Density-matrix conditions for a complete bipartite graph of 3 and 4 sites in the attractive Hubbard model

The seven sites have one orbital each, and the 12 bonds are 3–4, 1–4, 1–5, 1–6, 1–7, 2–4, 2–5, 2–6, 2–7, 3–5, 3–6 and 3–7. The Hamiltonian is H = −t Σ hᵢⱼ + U Σ nᵢ↑nᵢ↓, where hᵢⱼ = Σσ (c†ᵢσ cⱼσ + h.c.) hops along a bond. Here t = 1 and U = −4, so energies are in units of t.

We bound E₀, the lowest energy of this finite lattice model with seven electrons and any spin, by minimizing ⟨H⟩ under conditions that every two-electron density matrix obeys. The dual solutions are verified in interval arithmetic.

Bounds are rounded outwards (lower ones down, upper ones up, after a tiny safety margin that can shift even round values). Gaps, gains and their percentages come from the printed numbers.

The one-electron levels are ±3.464 and 0 (five times), so seven free electrons leave an open shell, with five in the five orbitals at 0. The best determinant found gives E₀ ≤ −16.629 and a Lanczos vector of spin 1/2 over 1225 determinants gives E₀ ≤ −16.963, a correlation energy of 0.334.

Averaged over spin rotations and the 144 permutations of the sites that preserve H, the one- and two-electron density matrices have 44 distinct entries, which fix ⟨H⟩ and are tied by ⟨Σnᵢ⟩ = 7 and ⟨c†c(Σnᵢ − 7)⟩ = 0. Condition D asks for ⟨A†A⟩ ≥ 0 for every combination A of products cc, which gives blocks of 28 singlet and 21 triplet pairs. Alone, it lets all 21 electron pairs take the ground state of two electrons with the one-body terms divided by 6. That energy is at least −4.1005 for a singlet and −0.5774 for a triplet, so E₀ ≥ 21×(−4.1005) = −86.1105.

Q does the same for c†c†, and G for c†c less a constant, with 49 charge and 49 spin operators. T1 and T2 ask for ⟨A†A + AA†⟩ ≥ 0 with A made of ccc or of c†cc, in which three-electron terms cancel; T2 has 343 spin-½ and 147 spin-3/2 operators. Symmetry splits the blocks further.

conditions | largest block | seconds | E₀ ≥ | gap/correlation energy
DQ | 10 | 0.04 | −84.001 | 20071%
DG | 13 | 0.05 | −18.514 | 464%
DQG | 13 | 0.07 | −18.506 | 462%
DQG + T1 | 22 | 0.1 | −18.457 | 447%
DQG + T2 terms within a bond | 15 | 0.1 | −18.505 | 462%
DQG + T2 terms on any two sites | 33 | 0.1 | −18.445 | 444%
DQG + T1 + T2 | 69 | 0.5 | −18.386 | 426%
DQG at Sᶻ = ½, without the spin average | 25 | 0.1 | −17.550 | 176%

The optima found violate the missing conditions by these lowest eigenvalues, for A with a unit vector of coefficients over distinct products of spin orbitals.

optimum | Q (singlet, triplet) | G (charge, spin) | T1 (spin ½, 3/2) | T2 (spin ½, 3/2)
D | −0.69, −0.58 | −3.8, −4.8 | −1.2, −1.2 | −4.8, −4.8
DQ | imposed | −0.72, −2.5 | −0.50, −0.50 | −2.5, −2.5
DG | −0.017, ≥ 0 | imposed | −0.074, −0.038 | −0.17, −0.083
DQG | imposed | imposed | −0.052, −0.038 | −0.13, −0.060
DQG + T1 | imposed | imposed | imposed | −0.016, −0.014

A most violated T2 operator at the DQG optimum has 17%, 74% and 9% of its weight on one, two and three sites. Of the 0.120 that T1 and T2 gain together, T1 alone brings 41% and T2 within bonds 1%. Taking one block out of DQG lowers its unrounded bound by 65.495 for G's spin block, 0.095 for G's charge block, 0.009 for D's singlets and 0.009 for Q's singlets, and by under 0.001 for D's triplets or Q's triplets. Some of the uncertified optimal moments compare with the symmetry-averaged trial state's as follows.

moment | DQ | DQG | all five | trial state
⟨n₁⟩ | 1.000 | 1.000 | 1.005 | 1.000
⟨n₄⟩ | 1.000 | 1.000 | 0.996 | 1.000
⟨n₁↑n₁↓⟩ | 3.000 | 0.432 | 0.429 | 0.321
⟨n₄↑n₄↓⟩ | 3.000 | 0.446 | 0.440 | 0.426
⟨h₁₄⟩ | 0.000 | 0.516 | 0.517 | 0.525
⟨S₁·S₄⟩ | 0.000 | −0.021 | −0.023 | −0.019
natural occupation 3 | 1.000 | 1.000 | 1.006 | 1.000
natural occupation 4 | 1.000 | 1.000 | 0.996 | 1.000
natural occupation 5 | 1.000 | 1.000 | 0.996 | 1.000

As the electron number N varies, the first three rungs give these lower bounds.

N | best determinant | trial spin | E₀ ≤ | DQ | DG | DQG | last gap/correlation energy
3 | −8.568 | 1/2 | −8.885 | −14.907 | −9.738 | −9.738 | 269%
4 | −11.521 | 0 | −12.215 | −26.167 | −12.261 | −12.260 | 6.5%
5 | −12.698 | 1/2 | −12.963 | −41.719 | −14.394 | −14.393 | 540%
6 | −16.164 | 0 | −16.380 | −61.255 | −16.485 | −16.478 | 45%
7 | −16.629 | 1/2 | −16.963 | −84.001 | −18.514 | −18.506 | 462%
8 | −20.164 | 0 | −20.380 | −65.255 | −20.513 | −20.478 | 45%
9 | −20.698 | 1/2 | −20.963 | −49.719 | −22.465 | −22.393 | 540%